The third [3,1]P° level of four electrons on a many-valley donor of charge 18, by projecting the repulsion

In an isotropic effective-mass model, four electrons with spin and valley labels are bound to a fixed charge Z = 18. In the continuum and in effective hartree, H = Σᵢ(pᵢ²/2 − 18/rᵢ) + Σᵢ<ⱼ 1/rᵢⱼ. The sector [3,1]P° has an orbital function of Young symmetry [3,1] (three electrons can share an orbital, but not four), L = 1 and odd parity, with multiplets at E₁ ≤ E₂ ≤ …. Enclose E₃.

Bounds and ranges are rounded outwards (lower ends down, upper ends up), with the blocks' levels rounded down. The shares kept and each step's gap come from the printed numbers.

Without repulsion the orbitals lie at −162/n², and [3,1]P° begins with 1s³2p at −526.5; 1s³3p at −504; 1s³4p at −496.125; 1s³5p at −492.48. So E₃ ≥ −496.125. As Z → ∞ the third level becomes 1s³4p. The hydrogenic Slater integrals of 1s³4p, in units of Z, are F⁰ = 5/8 for 1s²; F⁰ = 120149/1953125, G¹ = 270144/48828125 for 1s4p.

For a projector P on pair functions, Cauchy–Schwarz gives 1/r₁₂ ≥ P(P r₁₂ P)⁻¹P (Bazley). With a single function this replaces ⟨1/r₁₂⟩ by 1/⟨r₁₂⟩. At Z = 18 the six pairs of 1s³4p [3,1]P° are:
pair | number | ⟨1/r₁₂⟩ | ⟨r₁₂⟩ | share kept
1s² [2]S | 3 | F⁰ = 11.25 | 0.1215 | 73%
1s4p [1,1]P° | 2 | F⁰ − G¹/3 = 1.074 | 1.282 | 73%
1s4p [2]P° | 1 | F⁰ + G¹/3 = 1.140 | 1.281 | 68%
Summed over pairs, that keeps 27.0 of a repulsion of 37.0.

Let P cover all pairs from 1s, 2p–4p, so that an electron outside this set feels no repulsion. Lower all omitted orbitals of each l to the first of them, written for instance ≥5p (Fox). This comparison Hamiltonian splits into blocks. The inner block, with all four in the set, has 48 states, starting at −491.015, −474.395 and −468.648. The others have infinitely degenerate levels. Here are the lowest few, one for each symmetry of the core, which is named by its largest component:
1s³ [3]S + ≥5p: −461.158 − 162/25 ≥ −467.638
1s²2p [2,1]P° + ≥2s: −349.117 − 162/4 ≥ −389.617
No such block undercuts −468.648, so E₃ ≥ −468.648.

Next we add hydrogenic shells or compact orbitals r^(l+j) exp(−36r), j = 0, 1, …, whose one-electron levels are also replaced by lower bounds. Compact (1,1) means one s and one p in all. At each step E₃ lies above the lesser of the two block columns, and below full CI in the same orbitals, all verified in interval arithmetic. Gaps are relative to 36.053, the best CI energy's rise above −496.125, and times leave out the integrals and the other moves.
step | added | states | inner block's third level | lowest other block | CI | gap | seconds | other moves tried, and their gaps
1 | 1s, 2p–4p | 48 | −468.648 | [3]S + ≥5p at −467.638 | −458.326 | 29% | 0.05 | –
2 | compact (1,1) | 232 | −463.059 | [3]S + ≥5p at −462.065 | −458.665 | 12% | 0.05 | 5p: 26%
3 | compact (2,2,1) | 1265 | −461.671 | [3]S + ≥5p at −460.710 | −459.086 | 7.2% | 0.2 | 5p: 9.8%
4 | 5p | 2028 | −461.572 | [3]S + ≥6p at −458.730 | −459.822 | 4.9% | 0.2 | compact (3,3,2,1): 5.4%; 3d: 7.2%
5 | compact (3,3,2,1) | 7498 | −461.129 | [3]S + ≥6p at −458.334 | −459.957 | 3.3% | 0.7 | 6p: 4.6%; 3d: 4.9%
6 | compact (5,4,3,2) | 23394 | −460.911 | [3]S + ≥6p at −458.155 | −460.011 | 2.5% | 2.6 | 6p: 3.0%; 3d: 3.2%
7 | 6p | 29592 | −460.875 | [3]S + ≥7p at −456.962 | −460.056 | 2.3% | 2.9 | 3d: 2.5%
8 | 7p | 36918 | −460.858 | [3]S + ≥8p at −456.187 | −460.072 | 2.2% | 3.8 | 3d: 2.3%
Thus −460.858 ≤ E₃ ≤ −460.072, from step 8.

These diagnostics are uncertified, and use unrounded values. The last CI state's repulsion of 35.0 comes mainly from the pair symmetries below. The fourth column is the share that the projection misses in each step's own CI state. The last is how far the third inner level, whichever state that then is, falls if this symmetry's repulsion is dropped.
symmetry | pairs | repulsion | missed at steps 1–8 | fall
[2]S | 3.00 | 32.1 | 26%, 6.6%, 3.3%, 3.3%, 2.4%, 1.9%, 1.9%, 1.9% | 32.3
[1,1]P° | 2.00 | 1.85 | 30%, 21%, 12%, 4.0%, 2.1%, 1.2%, 0.97%, 0.86% | 1.87
[2]P° | 1.00 | 0.984 | 36%, 23%, 13%, 4.9%, 2.6%, 1.7%, 1.4%, 1.3% | 0.960
In all 0.63 is missed, 95% of it in [2]S pairs, against a last gap of 0.786. Traces aside, the CI state (in brackets, the inner block's) has 3.000 (3.000) s and 1.000 (1.000) p electrons, and in unscreened orbitals it includes 78% (84%) 1s³4p, 16% (9.8%) 1s³5p, 4.1% (3.3%) 1s³3p and 1.2% (0.63%) 1s³6p.

The [3,1]P° continuum starts at the lowest [3]S level of three electrons, which a separate calculation puts in [−453.06, −453.05]. So E₃ is bound by 7.01 to 7.81. Step 8's other eigenvalues put E₁ in [−482.392, −481.608] and E₂ in [−466.419, −465.630]. With the inner block's next level in place of its third, the lower bound on E₄ first clears −460.072 at step 4, with −458.963, and reaches −458.286 at step 8, which proves E₄ − E₃ ≥ 1.786.

Beyond first order, Δ = E₃ + (49/32)Z² − 2.05770Z lies in [−1.772, −0.985]. Projection and CI at other charges give:
Z = 6 (1s, 2p–7p + 14 compact): E₃ in [−43.997, −43.831], Δ in [−1.219, −1.052]
Z = 10 (1s, 2p–6p + 14 compact): E₃ in [−133.939, −133.583], Δ in [−1.391, −1.035]